Contact forces on a line: energy bounds for ABC with masses 4 : 1 : 6

Particles on a continuous line, at zero total momentum, have H = Σpᵢ²/2mᵢ − Σgᵢⱼ δ(xᵢ − xⱼ), with ħ = 1, masses m_A = 4, m_B = 1 and m_C = 6, and couplings g_AC = 4, g_BC = 1 and g_AB = 1, 2 or 5. Bound the bottom E of the spectrum of ABC, and test its stability.

Bounds given as decimals are rounded outwards (lower ones down, upper ones up), and decimal values of ε down. Percentages come from the printed numbers.

Pairs. If the kinetic energy is shared out as Σaᵢⱼpᵢⱼ², with pᵢⱼ conjugate to xᵢ − xⱼ, each attractive pair contributes at least −g²/4a. With μ the reduced mass, the naive a = 1/(4μ) drops the pairs' overall motion, and Hall and Post's a = (mᵢ + mⱼ)/(2μΣm) does not. Their optimized version also mixes spectators' momenta into each pᵢⱼ (particles are numbered alphabetically). Percentages are gaps to the best upper bound, relative to its size.
For g_AB = 1, the attractive pairs AB, AC and BC get a = (5/16, 5/48, 7/24) and E ≥ −4/5 − 192/5 − 6/7 = −1402/35 (92%), or a = (25/88, 25/132, 49/132) and E ≥ −22/25 − 528/25 − 33/49 = −1111/49 (8.7%). With p₁₂ = (p₁ − p₂)/2 + (153/319)p₃, p₁₃ = (p₁ − p₃)/2 − (1/11)p₂ and p₂₃ = (p₂ − p₃)/2 − (154/317)p₁, the shares can be a = (0.2861, 0.2081, 0.2739), rounded down, and E ≥ −21.01 (0.70%).
For g_AB = 2, the attractive pairs AB, AC and BC get a = (5/16, 5/48, 7/24) and E ≥ −16/5 − 192/5 − 6/7 = −1486/35 (86%), or a = (25/88, 25/132, 49/132) and E ≥ −88/25 − 528/25 − 33/49 ≥ −25.32 (11%). With p₁₂ = (p₁ − p₂)/2 + (28/61)p₃, p₁₃ = (p₁ − p₃)/2 − (1/18)p₂ and p₂₃ = (p₂ − p₃)/2 − (113/242)p₁, the shares can be a = (0.38459, 0.20748, 0.18862), rounded down, and E ≥ −23.21 (1.7%).
For g_AB = 5, the attractive pairs AB, AC and BC get a = (5/16, 5/48, 7/24) and E ≥ −20 − 192/5 − 6/7 = −2074/35 (79%), or a = (25/88, 25/132, 49/132) and E ≥ −22 − 528/25 − 33/49 ≥ −43.80 (32%). With p₁₂ = (p₁ − p₂)/2 + (43/108)p₃, p₁₃ = (p₁ − p₃)/2 + (1/13)p₂ and p₂₃ = (p₂ − p₃)/2 − (41/112)p₁, the shares can be a = (0.51063, 0.20116, 0.10446), rounded down, and E ≥ −34.52 (4.2%).

Orderings. Cut space into the orderings of the particles, and split each contact's g into shares y and y′ for the two orderings that meet there. In one ordering, give the particles numbers u that step up by y from left to right. Completing the squares |∂ᵢΨ + 2mᵢuᵢΨ|², with Σmu shifted to 0, absorbs those shares and leaves the energy ε = −2[Σmu² − (Σmu)²/Σm], so E ≥ min ε. One choice is y = g/2. Another is Barta's, 2mᵢuᵢ = −∂ᵢ ln ψ for ψ = exp(−Σκᵢⱼ|xᵢ − xⱼ|) with κ = μg, and then ε is ψ's local energy. Mirror images are counted together.
For g_AB = 1, κ = 4/5 (AB), 48/5 (AC) and 6/7 (BC).
ordering | ε for y = g/2 | 2mu from ψ | its ε
ABC | −53/11 | −52/5, −2/35, 366/35 | −22.64
ACB | −245/11 | −52/5, 306/35, 58/35 | −21.27
BAC | −269/11 | −58/35, −44/5, 366/35 | −20.17
Halving is limited by BAC, where u = (0, 1/2, 5/2) and E ≥ −2[77/2 − 17²/11] = −269/11 (17%). Barta's choice is limited by ABC, and gives E ≥ −22.64 (8.5%).
For g_AB = 2, κ = 8/5 (AB), 48/5 (AC) and 6/7 (BC).
ordering | ε for y = g/2 | 2mu from ψ | its ε
ABC | −119/11 | −56/5, 26/35, 366/35 | −25.07
ACB | −245/11 | −56/5, 306/35, 86/35 | −25.07
BAC | −28 | −86/35, −8, 366/35 | −20.14
Halving is limited by BAC, where u = (0, 1, 3) and E ≥ −2[58 − 22²/11] = −28 (23%). Barta's choice is limited by ABC, and gives E ≥ −25.07 (9.8%).
For g_AB = 5, κ = 4 (AB), 48/5 (AC) and 6/7 (BC).
ordering | ε for y = g/2 | 2mu from ψ | its ε
ABC | −485/11 | −68/5, 22/7, 366/35 | −1301/35
ACB | −245/11 | −68/5, 306/35, 34/7 | −289/7
BAC | −485/11 | −34/7, −28/5, 366/35 | −869/35
Halving is limited by ABC, where u = (0, 5/2, 3) and E ≥ −2[241/4 − (41/2)²/11] = −485/11 (33%). Barta's choice is limited by ACB, and gives E ≥ −289/7 (25%).

Best shares. Maximizing min ε, with y + y′ ≥ g at each contact, is a convex problem, whose solution is rounded here. The last column compares its multipliers with the orderings' probabilities in the best one-term trial state shown below, each rounded so that they add up to 1. For g_AB = 1:
ordering | y | ε | probability
ABC | 1.227, 0.858 | −20.87 | 0.080 / 0.074
ACB | 2.003, 0.142 | −20.88 | 0.468 / 0.464
BAC | −0.227, 1.997 | −20.86 | 0.452 / 0.462
So E ≥ −20.88, and with six decimals in y, E ≥ −20.8666 (0.016%, 0.06 s).
For g_AB = 2:
ordering | y | ε | probability
ABC | 1.695, 0.473 | −22.85 | 0.111 / 0.102
ACB | 2.021, 0.527 | −22.85 | 0.454 / 0.449
BAC | 0.305, 1.979 | −22.85 | 0.435 / 0.449
So E ≥ −22.85, and with six decimals in y, E ≥ −22.848 (0.11%, 0.01 s).
For g_AB = 5:
ordering | y | ε | probability
ABC | 3.014, −0.556 | −33.31 | 0.178 / 0.173
ACB | 2.172, 1.556 | −33.34 | 0.410 / 0.379
BAC | 1.986, 1.828 | −33.32 | 0.412 / 0.448
So E ≥ −33.34, and with six decimals in y, E ≥ −33.33 (0.57%, 0.02 s).

Upper bounds. The state exp(−Σ c × gap between neighbours) is continuous if each rate c depends only on the two groups that the gap separates, and an ordering then has weight Π1/c, as does its mirror image.
For g_AB = 1, ψ has c = 52/5 (A|BC), 58/35 (B|AC) and 366/35 (C|AB), and the weighted mean of its unrounded ε gives E ≤ −20.85. A sum of six such terms gives −20.8633 (0.5 s).
For g_AB = 2, ψ has c = 56/5 (A|BC), 86/35 (B|AC) and 366/35 (C|AB), and the weighted mean of its unrounded ε gives E ≤ −22.77. Rates (11, 2.5, 11) give −22.790, and a sum of six such terms gives −22.823 (0.6 s).
For g_AB = 5, ψ has c = 68/5 (A|BC), 34/7 (B|AC) and 366/35 (C|AB), and the weighted mean of its ε gives E ≤ −32.85. Rates (13, 5, 11) give −33.01, and a sum of six such terms gives −33.14 (0.4 s).

Result. The same method bounds the fragments, whose energies are the break-up thresholds. For g_AB = 1, −20.8666 ≤ E ≤ −20.8633. The thresholds obey E(AC) ≥ −96/5, E(BC) ≥ −3/7 and E(AB) ≥ −2/5, so ABC is stable by at least 1.6. For g_AB = 2, −22.848 ≤ E ≤ −22.823. The thresholds obey E(AC) ≥ −96/5, E(AB) ≥ −8/5 and E(BC) ≥ −3/7, so ABC is stable by at least 3.6. For g_AB = 5, −33.33 ≤ E ≤ −33.14. The thresholds obey E(AC) ≥ −96/5, E(AB) ≥ −10 and E(BC) ≥ −3/7, so ABC is stable by at least 13.